A characteristic polynomial for the quantum dimer model on a graph of ten sites and 19 bonds

The bonds ⟨ij⟩ are 1–2, 1–3, 1–4, 2–4, 2–5, 3–4, 3–6, 3–7, 4–5, 4–7, 4–8, 5–8, 6–7, 6–9, 7–8, 7–9, 7–10, 8–10, 9–10. The states are the coverings of all sites by disjoint bonds. Each way of re-pairing two dimers has amplitude −t, and adds v to the energy of the covering that allows it. Enclose the lowest eigenvalue E₀ for
  (a) t = 1; v = −1
  (b) t = 1; v = 0
  (c) t = 1; v = 2
  (d) t = 1; v = −2

Bounds are rounded outwards (lower ones down, upper ones up). Percentages come from the rounded numbers as printed.

(a) No off-diagonal element is positive, so by Perron–Frobenius some ground state is nonnegative and has every symmetry. Up to the site permutations (1 5)(3 8)(6 10) and (1 6)(2 9)(4 7)(5 10), the amplitudes (with their weights) are ψ₁ on [1–2 3–4 5–8 6–7 9–10] (4), ψ₂ on [1–2 3–4 5–8 6–9 7–10] (4), ψ₃ on [1–2 3–6 4–5 7–9 8–10] (4), ψ₄ on [1–2 3–6 4–7 5–8 9–10] (2). The weight w counts the configurations that share an amplitude. H is symmetric for the squared norm Σ wψ², and ⟨H⟩ = Σ wψ(Hψ)/Σ wψ². On the amplitudes, H acts as
  (Hψ)₁ = −3ψ₁ − ψ₂ − ψ₃ − ψ₄
  (Hψ)₂ = −ψ₁ − 2ψ₂ − ψ₃
  (Hψ)₃ = −ψ₁ − ψ₂ − 4ψ₃
  (Hψ)₄ = −2ψ₁ − 2ψ₄
The sums of the principal minors, size by size, are −3 − 2 − 4 − 2 = −11; 5 + 11 + 4 + 7 + 4 + 8 = 39; −17 − 6 − 14 − 14 = −51; 20. So q(x) = det(x − H) = x⁴ + 11x³ + 39x² + 51x + 20.

Expand about a whole number just below the spectrum: q(−6 + u) = u⁴ − 13u³ + 57u² − 93u + 38. The roots u are real because H is Hermitian, and positive because the signs alternate. With cₖ the coefficient of uᵏ, Σ 1/u = −c₁/c₀ and Σ 1/u² = (c₁² − 2c₀c₂)/c₀², and each sum exceeds the term of the lowest root. Σ 1/u = 93/38 gives E₀ ≥ −5.5914 (Newton's step), and Σ 1/u² = (93² − 2·38·57)/38² gives E₀ ≥ −6 + 38/√4317 ≥ −5.4217. The quotient of the sums is a weighted mean of the roots, so E₀ ≤ −6 + 93·38/4317 ≤ −5.1813. The trial state ψ = (5, 3, 6, 3) has Hψ = (−27, −17, −32, −16) and ⟨H⟩ = (−540 − 204 − 768 − 96)/(100 + 36 + 144 + 18) = −804/149 ≤ −5.3959.

Hence −5.4217 ≤ E₀ ≤ −5.3959, a gap of 1.1% of the trial energy's depth below the best unsymmetrized configuration (at −3). Numerically (uncertified) E₀ ≈ −5.3989, so the lower bound has 88% of the slack.

(b) Now
  (Hψ)₁ = −ψ₂ − ψ₃ − ψ₄
  (Hψ)₂ = −ψ₁ − ψ₃
  (Hψ)₃ = −ψ₁ − ψ₂ − ψ₃
  (Hψ)₄ = −2ψ₁
The minors add to −1; −1 − 1 − 2 − 1 = −5; −1 + 2 = 1; 2. So q(x) = x⁴ + x³ − 5x² − x + 2.

Now q(−3 + u) = u⁴ − 11u³ + 40u² − 52u + 14. Σ 1/u = 26/7 gives E₀ ≥ −2.7308, and Σ 1/u² = (52² − 2·14·40)/14² gives E₀ ≥ −3 + 14/√1584 ≥ −2.6483. Their quotient gives E₀ ≤ −3 + 52·14/1584 ≤ −2.5404. The trial state ψ = (9, 7, 10, 7) has Hψ = (−24, −19, −26, −18) and ⟨H⟩ = (−864 − 532 − 1040 − 252)/(324 + 196 + 400 + 98) = −1344/509 ≤ −2.6404.

Hence −2.6483 ≤ E₀ ≤ −2.6404, a gap of 0.30% of the trial energy's depth below the best unsymmetrized configuration (at 0). Numerically E₀ ≈ −2.64119, so the lower bound has 90% of the slack.

(c) Now
  (Hψ)₁ = 6ψ₁ − ψ₂ − ψ₃ − ψ₄
  (Hψ)₂ = −ψ₁ + 4ψ₂ − ψ₃
  (Hψ)₃ = −ψ₁ − ψ₂ + 5ψ₃
  (Hψ)₄ = −2ψ₁ + 4ψ₄
The minors add to 6 + 4 + 5 + 4 = 19; 23 + 29 + 22 + 19 + 16 + 20 = 129; 103 + 84 + 106 + 76 = 369; 374. So q(x) = x⁴ − 19x³ + 129x² − 369x + 374.

Now q(2 + u) = u⁴ − 11u³ + 39u² − 49u + 16. Σ 1/u = 49/16 gives E₀ ≥ 2.3265, and Σ 1/u² = (49² − 2·16·39)/16² gives E₀ ≥ 2 + 16/√1153 ≥ 2.4712. Their quotient gives E₀ ≤ 2 + 49·16/1153 ≤ 2.6800. The trial state ψ = (8, 10, 7, 10) has Hψ = (21, 25, 17, 24) and ⟨H⟩ = (672 + 1000 + 476 + 480)/(256 + 400 + 196 + 200) = 657/263 ≤ 2.4981.

Hence 2.4712 ≤ E₀ ≤ 2.4981, a gap of 1.8% of the trial energy's depth below the best unsymmetrized configuration (at 4). Numerically E₀ ≈ 2.4965, so the lower bound has 94% of the slack.

(d) Now
  (Hψ)₁ = −6ψ₁ − ψ₂ − ψ₃ − ψ₄
  (Hψ)₂ = −ψ₁ − 4ψ₂ − ψ₃
  (Hψ)₃ = −ψ₁ − ψ₂ − 7ψ₃
  (Hψ)₄ = −2ψ₁ − 4ψ₄
The minors add to −6 − 4 − 7 − 4 = −21; 23 + 41 + 22 + 27 + 16 + 28 = 157; −153 − 84 − 150 − 108 = −495; 558. So q(x) = x⁴ + 21x³ + 157x² + 495x + 558 = (x + 3)(x + 6)(x² + 12x + 31). The lowest root is E₀ = −6 − √5 ≈ −8.2361.